Four strictly correlated dipoles in a row of two model atoms

On a continuous line, the density ρ is a sum of normalized peaks, with weights 2.9 for exp(−1.5|x|) and 1.1 for exp(−1.5|x − 6|). Pairs at distance d repel with w = 1/d³. V is the least mean repulsion of any plan, a joint distribution of the four positions with density ρ.

Bounds on the repulsion are rounded outwards (lower ones down, upper ones up), but the terms of a sum to the nearest. Gaps come from the printed numbers.

Let N(x) be the mean number to the left of x. For falling, convex w, Seidl's plan is optimal (Colombo, De Pascale and Di Marino): draw t uniformly from (0, 1), and put the dipoles where N(x) = t, t + 1, t + 2 and t + 3. It keeps the count in every interval as steady as whole numbers allow. Here the dipoles' territories meet at x = −0.25, 0.32 and 4.87.

To bound its energy, cut t into K equal slices. Since w is convex, a pair's mean repulsion in a slice is at least w at its mean distance (Jensen), and at most the chord of w there, drawn across all distances that the positions' ranges allow (w at the least, if they are unbounded). For K = 5, with the chords from unrounded positions:
t | ranges of the positions | mean positions | repulsion ≥ | ≤
0 to 0.2 | −∞ to −1.32, −0.25 to −0.13, 0.32 to 0.49, 4.87 to 5.60 | −1.987, −0.185, 0.398, 5.298 | 0.171 + 0.074 + 0.003 + 5.047 + 0.006 + 0.008 ≥ 5.30 | 8.20
0.2 to 0.4 | −1.32 to −0.86, −0.13 to −0.02, 0.49 to 0.71, 5.60 to 5.94 | −1.0632, −0.0735, 0.5912, 5.7811 | 1.032 + 0.221 + 0.003 + 3.405 + 0.005 + 0.007 ≥ 4.67 | 6.68
0.4 to 0.6 | −0.86 to −0.59, −0.02 to 0.07, 0.71 to 1.05, 5.94 to 6.21 | −0.714, 0.024, 0.865, 6.068 | 2.488 + 0.254 + 0.003 + 1.681 + 0.005 + 0.007 ≥ 4.43 | 6.28
0.6 to 0.8 | −0.59 to −0.40, 0.07 to 0.18, 1.05 to 1.78, 6.21 to 6.67 | −0.487805, 0.126889, 1.348648, 6.417088 | 4.3055 + 0.1615 + 0.0030 + 0.5483 + 0.0040 + 0.0077 ≥ 5.03 | 7.29
0.8 to 1 | −0.40 to −0.25, 0.18 to 0.32, 1.78 to 4.87, 6.67 to ∞ | −0.3194, 0.2488, 3.3231, 7.3413 | 5.451 + 0.021 + 0.002 + 0.034 + 0.003 + 0.015 ≥ 5.52 | 8.16

Averaging over the slices, with the last upper bound standing for V in gap/V:
K | V ≥ | V ≤ | gap/V | time
1 | 1.78 | no bound | – | <0.01 s
2 | 4.38 | 33.29 | 566% | 0.01 s
5 | 4.990 | 7.322 | 46% | 0.02 s
20 | 5.097 | 5.230 | 2.6% | 0.06 s
100 | 5.1047 | 5.1102 | 0.11% | 0.3 s
500 | 5.105078 | 5.105309 | 0.0045% | 2 s

The dual certificate is the Kantorovich potential u, whose slope at x is the leftward force from the other dipoles when one is at x. With u(−∞) = 0, uncertified and from unrounded positions:
x | ρ | N(x) | the others | u′ | u
−3 | 0.024 | 0.016 | −0.2, 0.3, 5.0 | 0.08 | 0.08
−2 | 0.11 | 0.072 | −0.2, 0.4, 5.2 | 0.38 | 0.26
−1 | 0.49 | 0.324 | −0.1, 0.6, 5.8 | 4.30 | 1.75
0 | 2.2 | 1.450 | −0.8, 0.8, 6.0 | 0.01 | 18.25
1 | 0.49 | 2.577 | −0.6, 0.1, 6.2 | −4.30 | 1.76
2 | 0.11 | 2.829 | −0.4, 0.2, 6.8 | −0.38 | 0.27
3 | 0.033 | 2.890 | −0.3, 0.2, 7.1 | −0.07 | 0.10
4 | 0.046 | 2.924 | −0.3, 0.3, 7.3 | 0.0006 | 0.07
5 | 0.19 | 3.022 | −2.8, −0.2, 0.3 | −0.01 | 0.08
6 | 0.83 | 3.450 | −0.8, 0.0, 0.8 | −0.01 | 0.07
7 | 0.18 | 3.877 | −0.3, 0.2, 2.7 | −0.01 | 0.06
8 | 0.041 | 3.973 | −0.3, 0.3, 4.7 | −0.03 | 0.03

Moving the peaks, with their shapes fixed (K = 200):
centres | V ≥ | V ≤
0, 3 | 5.4739 | 5.4754
0, 4.5 | 5.1560 | 5.1575
0, 9 | 5.0891 | 5.0906
0, 12 | 5.0862 | 5.0878